The zero-point energy of springs on an infinite two-leg ladder

Each site has a position x and a momentum p = −i∂/∂x. H is the sum of h over all shifts of the site numbers by multiples of 2. Enclose the ground-state energy per cell, e₀, for
  (a) 2h = p₁² + p₂² + 4x₁² + 4x₂² + (x₁ − x₂)² + (x₁ − x₃)² + (x₂ − x₄)²
  (b) 2h = p₁² + p₂² + x₁² + x₂² + 2(x₁ − x₂)² + 2(x₁ − x₃)² + 2(x₂ − x₄)²
  (c) 2h = p₁² + p₂² + 3x₁² + 3x₂² + 3(x₁ − x₂)² + 2(x₁ − x₃)² + 2(x₂ − x₄)²

Bounds are rounded outwards (lower ones down, upper ones up), and the rounded matrix W has its diagonal lowered where the proof needs it. Percentages come from the rounded numbers as printed.

(a) The potential is xᵀKx/2, with K = {K₁₁ = 7, K₁₂ = −1, K₁₃ = −1, K₂₂ = 7, K₂₄ = −1}, symmetric and periodic, with traces taken per cell. Dropping the springs gives e₀ ≥ 2, and a product of Gaussians gives e₀ ≤ ½Σ√Kᵢᵢ = √7 ≤ 2.6458. The exact answer is ½ tr √K, so let W be a rounded, symmetric √K. With A = ∇ + Wx and R = K − W², 2H = A†·A + ΣWᵢᵢ + xᵀRx. If R is diagonally dominant then R ⪰ 0, and ½ tr W is a lower bound. The energy of the state exp(−xᵀWx/2) exceeds that by ¼ tr(RW⁻¹), which is at most (tr R)/(4w) if W ⪰ w > 0.

Take W = {W₁₁ = 2.5, W₁₂ = −0.2, W₁₃ = −0.2, W₂₂ = 2.5, W₂₄ = −0.2}.
Then R = {R₁₁ = 0.63, R₁₄ = −0.08, R₁₅ = −0.04, R₂₂ = 0.63, R₂₃ = −0.08, R₂₆ = −0.04}, whose diagonal dominates by 0.39, 0.39. So e₀ ≥ 2.5. Gershgorin's discs give w = 1.9, and e₀ ≤ 2.5 + 1.26/(4·1.9) = 1013/380 ≤ 2.6658, which does not improve on the earlier upper bound.

Take W = {W₁₁ = 2.58, W₁₂ = −0.2, W₁₃ = −0.2, W₁₄ = −0.02, W₂₂ = 2.58, W₂₃ = −0.02, W₂₄ = −0.2}.
Then R = {R₁₁ = 0.2228, R₁₂ = 0.016, R₁₃ = 0.024, R₁₄ = 0.0232, R₁₅ = −0.0404, R₁₆ = −0.008, R₂₂ = 0.2228, R₂₃ = 0.0232, R₂₄ = 0.024, R₂₅ = −0.008, R₂₆ = −0.0404}, whose diagonal dominates by 0.0156, 0.0156. So e₀ ≥ 2.58. Gershgorin's discs give w = 1.94, and e₀ ≤ 2.58 + 0.4456/(4·1.94) ≤ 2.6375.

Hence 2.58 ≤ e₀ ≤ 2.6375, a gap of 9.0% of the upper bound on what the springs add (2.6375 − 2 = 0.6375). Numerically (uncertified) e₀ ≈ 2.6246, so the lower bound has 78% of the slack.

(b) Now K = {K₁₁ = 7, K₁₂ = −2, K₁₃ = −2, K₂₂ = 7, K₂₄ = −2}. Without springs, e₀ ≥ 1, and a product of Gaussians gives e₀ ≤ ½Σ√Kᵢᵢ = √7 ≤ 2.6458.

Keeping only the diagonal and the bonds, take W = {W₁₁ = 2.2, W₁₂ = −0.4, W₁₃ = −0.4, W₂₂ = 2.2, W₂₄ = −0.4}.
Then R = {R₁₁ = 1.68, R₁₂ = −0.24, R₁₃ = −0.24, R₁₄ = −0.32, R₁₅ = −0.16, R₂₂ = 1.68, R₂₃ = −0.32, R₂₄ = −0.24, R₂₆ = −0.16}, whose diagonal dominates by 0, 0. So e₀ ≥ 2.2. Gershgorin's discs give w = 1, and e₀ ≤ 2.2 + 3.36/(4·1) = 3.04, which does not improve on the earlier upper bound.

Take W = {W₁₁ = 2.48, W₁₂ = −0.42, W₁₃ = −0.42, W₁₄ = −0.08, W₁₅ = −0.04, W₁₆ = −0.02, W₂₂ = 2.48, W₂₃ = −0.08, W₂₄ = −0.42, W₂₅ = −0.02, W₂₆ = −0.04}.
Then R = {R₁₁ = 0.3036, R₁₂ = −0.0544, R₁₃ = −0.0208, R₁₄ = 0.0208, R₁₅ = −0.0012, R₁₆ = −0.0016, R₁₇ = −0.0368, R₁₈ = −0.0232, R₁₉ = −0.002, R₁,₁₀ = −0.0016, R₂₂ = 0.3036, R₂₃ = 0.0208, R₂₄ = −0.0208, R₂₅ = −0.0016, R₂₆ = −0.0012, R₂₇ = −0.0232, R₂₈ = −0.0368, R₂₉ = −0.0016, R₂,₁₀ = −0.002}, whose diagonal dominates by 0.0332, 0.0332. So e₀ ≥ 2.48. Gershgorin's discs give w = 0.94, and e₀ ≤ 2.48 + 0.6072/(4·0.94) = 2483/940 ≤ 2.6415.

Hence 2.48 ≤ e₀ ≤ 2.6415, a gap of 9.8% of the upper bound on what the springs add (2.6415 − 1 = 1.6415). Numerically e₀ ≈ 2.5441, so the upper bound has 60% of the slack.

(c) Now K = {K₁₁ = 10, K₁₂ = −3, K₁₃ = −2, K₂₂ = 10, K₂₄ = −2}. Without springs, e₀ ≥ √3 ≥ 1.7320, and a product of Gaussians gives e₀ ≤ ½Σ√Kᵢᵢ = √10 ≤ 3.1623.

Keeping only the diagonal and the bonds, take W = {W₁₁ = 2.8, W₁₂ = −0.5, W₁₃ = −0.3, W₂₂ = 2.8, W₂₄ = −0.3}.
Then R = {R₁₁ = 1.73, R₁₂ = −0.2, R₁₃ = −0.32, R₁₄ = −0.3, R₁₅ = −0.09, R₂₂ = 1.73, R₂₃ = −0.3, R₂₄ = −0.32, R₂₆ = −0.09}, whose diagonal dominates by 0.11, 0.11. So e₀ ≥ 2.8. Gershgorin's discs give w = 1.7, and e₀ ≤ 2.8 + 3.46/(4·1.7) = 225/68 ≤ 3.3089, which does not improve on the earlier upper bound.

Take W = {W₁₁ = 2.95, W₁₂ = −0.5, W₁₃ = −0.35, W₁₄ = −0.05, W₂₂ = 2.95, W₂₃ = −0.05, W₂₄ = −0.35}.
Then R = {R₁₁ = 0.7975, R₁₂ = −0.12, R₁₃ = 0.015, R₁₄ = −0.055, R₁₅ = −0.125, R₁₆ = −0.035, R₂₂ = 0.7975, R₂₃ = −0.055, R₂₄ = 0.015, R₂₅ = −0.035, R₂₆ = −0.125}, whose diagonal dominates by 0.2175, 0.2175. So e₀ ≥ 2.95. Gershgorin's discs give w = 1.65, and e₀ ≤ 2.95 + 1.595/(4·1.65) = 383/120 ≤ 3.1917, which does not improve on the earlier upper bound.

Hence 2.95 ≤ e₀ ≤ 3.1623, a gap of 15% of the upper bound on what the springs add (3.1623 − 1.732 = 1.4303). Numerically e₀ ≈ 3.0853, so the lower bound has 64% of the slack.